Finite-size gap criteria for a 5-state chain with a matrix-product ground state

On an infinite chain with the states |0⟩, |1⟩, |2⟩, |3⟩, |4⟩, Ω has amplitudes ⋯A(s₁)A(s₂)⋯, where
A(0) = [[0,0,0], [0,0,0], [0,1,0]]
A(1) = [[1,0,0], [0,1,0], [0,0,−1]]
A(2) = [[0,0,1], [1,0,0], [0,0,0]]
A(3) = [[0,1,0], [0,0,−1], [−1,0,0]]
A(4) = [[1,0,0], [0,1,0], [0,0,1]]
In H = Σhᵢ, each h projects 2 adjacent sites on the kernel of their density matrix in Ω. Bound the bulk gap Δ.

All bounds are rounded outwards (lower ones down, upper ones up). The percentage width comes from the printed bounds, as does the percentage after “at least”, which is rounded down.

The entries of A(s₁)A(s₂) give the 2-site states that occur in Ω:
(1,1): |11⟩ + |14⟩ − |23⟩ + |32⟩ + |41⟩ + |44⟩
(1,2): |13⟩ + |20⟩ + |31⟩ + |34⟩ + |43⟩
(1,3): |12⟩ − |21⟩ + |24⟩ − |33⟩ + |42⟩
(2,1): |12⟩ + |21⟩ + |24⟩ + |33⟩ + |42⟩
(2,2): |11⟩ + |14⟩ + |23⟩ − |30⟩ + |41⟩ + |44⟩
(2,3): −|13⟩ + |22⟩ + |31⟩ − |34⟩ − |43⟩
(3,1): |02⟩ + |13⟩ − |31⟩ − |34⟩ − |43⟩
(3,2): |01⟩ + |04⟩ − |10⟩ − |33⟩ + |40⟩
(3,3): −|03⟩ + |11⟩ − |14⟩ − |32⟩ − |41⟩ + |44⟩
They span 9 of 25 dimensions. Products of length 2 span all 3×3 matrices and 3 sites have exactly 9 zero-energy states. So on any longer stretch those differ only by their end indices, and Ω is the infinite chain's only one. The range of h is the orthogonal complement, spanned by these orthogonal vectors (squared norms in brackets):
φ₁ = |00⟩ (1)
φ₂ = |01⟩ − |04⟩ (2); φ₃ = |10⟩ + |40⟩ (2); φ₄ = |01⟩ + |04⟩ + |10⟩ − |40⟩ (4); φ₅ = |01⟩ + |04⟩ − |10⟩ − 4|21⟩ + 4|33⟩ + |40⟩ (36)
φ₆ = |34⟩ − |43⟩ (2); φ₇ = |02⟩ − |13⟩ + |20⟩ − |22⟩ (4); φ₈ = |02⟩ − |13⟩ + |20⟩ + 3|22⟩ − 2|31⟩ + |34⟩ + |43⟩ (18); φ₉ = 37|02⟩ − |13⟩ − 35|20⟩ + 3|22⟩ + 16|31⟩ + 10|34⟩ + 10|43⟩ (3060)
φ₁₀ = |11⟩ − |44⟩ (2); φ₁₁ = |14⟩ − |41⟩ (2); φ₁₂ = |03⟩ − |23⟩ − |30⟩ − |32⟩ (4); φ₁₃ = |14⟩ + 2|30⟩ − 2|32⟩ + |41⟩ (10); φ₁₄ = 15|03⟩ + 5|11⟩ − 4|14⟩ + 5|23⟩ + 7|30⟩ + 3|32⟩ − 4|41⟩ + 5|44⟩ (390)
φ₁₅ = |12⟩ − |24⟩ (2); φ₁₆ = |12⟩ + |24⟩ − 2|42⟩ (6)

H² is H plus anticommutators, and only those of overlapping terms can be negative. Projectors obey {h₁,h₂} ≥ −c(h₁ + h₂), where c² is the largest eigenvalue x < 1 of h₁h₂. Its distinct blocks with such an x above 0:
On the 42 states connected to |001⟩ h₁ and h₂ have ranks 27 and 27; x = 0.7144
On the 40 states connected to |002⟩ h₁ and h₂ have ranks 25 and 25; x = 0.7734
On the 42 states connected to |003⟩ h₁ and h₂ have ranks 27 and 27; x = 0.7765
So c ≤ 0.882: H² ≥ (1 − 2c)H has coefficient −0.764 and fails.

Finite-size criteria. Let εₘ be the least nonzero level of m consecutive terms. Here ε₃ ≥ 0.1191, so for weights wⱼ the translates of (Σwⱼhⱼ)² sum to at least ε₃(Σwⱼ)²H/3, by Cauchy–Schwarz. That sum counts the products of terms n apart with weight qₙ = Σwⱼwⱼ₊ₙ. Compared with q₁H², it lacks only products of commuting terms, which are ≥ 0, and h² = h bounds its excess.
Knabe's flat weights: w = (1, 1, 1), q = (3, 2, 1), so 2H² + H ≥ (3²/3)·0.1191H, which is empty unless ε₃ > 1/3.
Gosset and Mozgunov's j(m + 1 − j): w = (3, 4, 3), q = (34, 24, 9), so 24H² + 10H ≥ (10²/3)·0.1191H, which is empty unless ε₃ > 3/10.

The transfer map E(X) = ΣA(s)XA(s)ᵀ is [[2,1,1], [1,2,1], [1,1,2]] on X₁₁,X₂₂,X₃₃ and [[2,−1,1], [0,0,1], [−1,0,0]] on X₁₂,X₂₃,X₃₁ (likewise transposed). From (x − 1)²(x − 4)(x³ − 2x² + x − 1)² = 0 its top eigenvalue is λ = 4, with left eigenvector L = diag(1, 1, 1) and right R = diag(1, 1, 1). The next in modulus is 1.75, so the correlation length is 1.21.

Upper bound. Superpose, with phases zˣ = e^(ikx), the states in which site x has B in place of A, where B(0) = 0, B(1) = 4e₁₂ + e₃₁, B(2) = 2e₁₁ + e₂₂, B(3) = −3e₁₃ + 2e₂₁, B(4) = 3e₁₂ in matrix units eᵢⱼ. A term of H feels only the copies with B under it, and each φ with N ≠ 0 contributes:
φ | N = ⟨φ|BA + zAB⟩ | tr(N†LNR)/‖φ‖²
φ₅ | (4+4z)e₁₁ + (4−16z)e₂₂ + 12ze₃₃ | 112/9 − (8/3) cos k
φ₆ | 3ze₁₃ + (2−2z)e₂₁ − 3ze₃₂ | 13 − 4 cos k
φ₇ | (2+3z)e₁₃ + (−1−4z)e₂₁ + (−1+z)e₃₂ | 8 + (9/2) cos k
φ₈ | −2e₁₃ + (1+8z)e₂₁ + (−1+6z)e₃₂ | 53/9 + (2/9) cos k
φ₉ | (−2−27z)e₁₃ + (55+8z)e₂₁ + (−1−57z)e₃₂ | 104/45 + (551/1530) cos k
φ₁₀ | (1+z)e₁₂ + (1−z)e₃₁ | 2
φ₁₁ | (1−z)e₁₂ + (1−z)e₃₁ | 2 − 2 cos k
φ₁₂ | (1−z)e₁₂ + (−1+3z)e₂₃ + 4ze₃₁ | 7 − 2 cos k
φ₁₃ | (1+5z)e₁₂ − 4e₂₃ + (1+5z)e₃₁ | 34/5 + 2 cos k
φ₁₄ | (−4+10z)e₁₂ + (1−15z)e₂₃ + (1+15z)e₃₁ | 284/195 − (8/39) cos k
φ₁₅ | (2+2z)e₁₁ + (−1−2z)e₂₂ + e₃₃ | 7 + 6 cos k
φ₁₆ | −2ze₁₁ + (1+2z)e₂₂ + e₃₃ | 5/3 + (2/3) cos k
The sum 40697/585 + (9538/3315) cos k, over λ²tr(LR) = 48, is the energy per site: 1.509 at k = 0. Copies 0,1,2,3 sites apart overlap by 11/3, 101/48, 75/64, 391/768, and the Fourier sum of all overlaps is the squared norm per site, 12. So Δ ≤ 0.126. The single mode Σₓe^(ikx)(Oₓ − ⟨O⟩)Ω with O = |3⟩⟨4| and k = 0 gives 0.610. Optimizing B on 1, 2, 3 sites (36, 180, 900 parameters, 8 s) gives Δ ≤ 0.122, 0.110, 0.109 at k = 0.

The lower bounds from each length follow, but no length makes a finite-size criterion positive. A semidefinite program also finds a γ for which H² − γH splits into positive m-term pieces and positive distant products, so Δ ≥ γ.
m | largest matrix | εₘ ≥ | unknowns in the program | γ | seconds
2 | 42 | 0.1188 | 39 | fails (≈ −0.36) | 0.07
3 | 209 | 0.1191 | 2264 | 0.0871 | 7

So 0.0871 ≤ Δ ≤ 0.109, a width of 20% of the upper bound. The level ε₃ exceeds Δ by at least 9.2%.